Local-energy lower bounds in the M = 0⁺ sector of charges −3, −1, +6 with masses 2, 1, 2 in a plane

Particles 1, 2 and 3 have charges −3, −1, +6 and masses 2, 1, 2, and move in a continuous plane, with 1/r potentials. With ħ = 1,
H = p₁²/4 + p₂²/2 + p₃²/4 − 18/r₁ − 6/r₂ + 3/r₁₂,
where r₁ and r₂ are measured from particle 3 and p₃ = −p₁ − p₂.
The M = 0⁺ sector has angular momentum 0 and even parity under reflection. Its continuum starts at E∞ = −648, the 1s energy of the pair (1, 3), whose reduced mass is 1. Bound the bottom E₁ of its spectrum from below without knowing any higher level, with gaps relative to the binding energy B = E∞ − E₁.

Bounds and the final range are rounded outwards (lower ends down, upper ends up). Gaps come from the printed numbers.

Barta's inequality. Take φ = exp(−S), which needn't be normalizable. Writing ψ = φf gives ⟨H⟩ = ∫ |φ|² Σᵢ|∇ᵢf|²/(2mᵢ) + ⟨Hφ/φ⟩, so E₁ is at least the infimum of the local energy Hφ/φ = V + Σᵢ(ΔᵢS − |∇ᵢS|²)/(2mᵢ). The poles of the potential V cancel if S's slope in each distance is exactly that pair's reduced mass times its attraction, divided by ½ (in a plane), here 1 × 18/0.5, (2/3) × 6/0.5 and −(2/3) × 3/0.5. That gives S₀ = 36r₁ + 8r₂ − 4r₁₂ and, with θᵢ the angle at particle i,
Hφ/φ = −708 + 72 cos θ₁ + 32 cos θ₂ − 144 cos θ₃.
This is least on a straight line, since a stationary triangle would need all three cosines' coefficients to share a strict sign. With particle 1, 2 or 3 in the middle it is −892, −812 or −460, so E₁ ≥ −892. Dropping the repulsion and p₃² gives −1368, which is worse. From above, 111 Hylleraas terms give E₁ ≤ −663.08, which sets the scale B ≈ 15.08.

Cubic corrections. Take S = S₀ + P/(ℓ² + r₁² + r₂²) with ℓ = 0.06, where the cubic P leaves those slopes unchanged wherever two particles meet. Hφ/φ is concave in P, so the best P solves a convex problem. Its terms were dropped one at a time, always the one least missed on a sample of triangles. The table admits them in the reverse order, and gives the best bound so far:
term added | E₁ ≥ | gap/B
r₁₂² | −892 | 15
r₂(r₁² − r₁₂²) | −832 | 11
r₁³ | −762.5 | 6.6
[r₁r₂(r₁ + r₂ − r₁₂) + r₁₂(r₁² + r₂²)/2] | −741.1 | 5.2
r₁₂³ | −740.6 | 5.1
r₁(r₂² − r₁₂²) | −736.7 | 4.9
r₂³ | −724.7 | 4.1
r₂² | −720.5 | 3.8
r₁² | −715.9 | 3.5
r₁₂(r₁² − r₂²) | −715.3 | 3.5
With all the terms, ℓ = 0.01 gives −758.6, ℓ = 0.03 gives −724.2 and ℓ = 0.2 gives −753.4.

Certificates. Clearing denominators turns Hφ/φ − E into a polynomial of degree 11, and its Bernstein coefficients are checked to be nonnegative on boxes of size and shape that cover all triangles, however large. With P's coefficients rounded, which can cost a little,
P = 0.36r₁₂² − 3r₂(r₁² − r₁₂²) proves E₁ ≥ −836;
P = 0.27r₁₂² − 3.7r₁³ − 2.4r₂(r₁² − r₁₂²) proves E₁ ≥ −763.1;
P = 0.15r₁² + 0.065r₂² + 0.18r₁₂² − 7.6r₁³ − 2.1r₂³ − 1.8r₁₂³ − 2.9r₁(r₂² − r₁₂²) − 4.8r₂(r₁² − r₁₂²) + 5.2[r₁r₂(r₁ + r₂ − r₁₂) + r₁₂(r₁² + r₂²)/2] proves E₁ ≥ −718. On a few triangles, the local energy of S₀ compares as follows with that for the last P, whose three parts use the unrounded slopes:
r₁, r₂, r₁₂ | Hφ/φ for S₀ | S's three slopes | V | terms linear in S | quadratic term | Hφ/φ
0.02, 0.04, 0.02 | −892 | 35.8, 7.95, −1.13 | −900 | 1037 | −841 | −704
0.02, 0.1, 0.12 | −460 | 35.3, 5.18, 3.94 | −935 | 884 | −652 | −703
0.04, 0.02, 0.02 | −812 | 32.5, 8.79, −1.40 | −600 | 712 | −722 | −610
0.04, 0.06, 0.08 | −595 | 32.6, 7.73, 2.81 | −512.5 | 433.8 | −602.6 | −681.3
0.06, 0.08, 0.1 | −639 | 30.8, 7.57, 2.96 | −345 | 275 | −570 | −640
0.08, 0.1, 0.02 | −892 | 32.1, 8.63, −2.27 | −135.0 | 200.6 | −730.2 | −664.6
0.1, 0.04, 0.08 | −745 | 27.6, 10.1, 1.31 | −293 | 365 | −562 | −490
0.12, 0.16, 0.2 | −639 | 29.1, 7.52, 3.03 | −173 | 123 | −518 | −568

What holds the cubic bound down at ℓ = 0.06. The dual optimum (uncertified) is a distribution over the triangles where Hφ/φ is least. Each row merges nearby triangles and shows the heaviest:
weight | r₁, r₂, r₁₂
46% | 0.027, 0.085, 0.100
15% | 0.0207, 0.0207, ≈ 0 (flat)
15% | infinitely large, as ≈ 0 : 1.00 : 1.00 (flat)
12% | infinitely large, as 1.00 : 1.00 : ≈ 0 (flat)
10% | 0.0089, 0.0602, 0.0513 (flat)
2% | 0.0311, ≈ 0, 0.0311 (flat)
< 1% | all others

Higher degrees. Take S = S₀ + P/(ℓ² + r₁² + r₂²)ⁿ, with P of degree 2n + 1 and ℓ from a coarse scan:
n | coefficients | ℓ | E₁ ≥ | gap/B | seconds
1 | 10 | 0.06 | −715.3 | 3.5 | 1
2 | 40 | 0.04 | −668.85 | 0.38 | 5
3 | 98 | 0.03 | −664.39 | 0.087 | 40
So −664.39 ≤ E₁ ≤ −663.08. The binding energy lies between 15.08 and 16.39.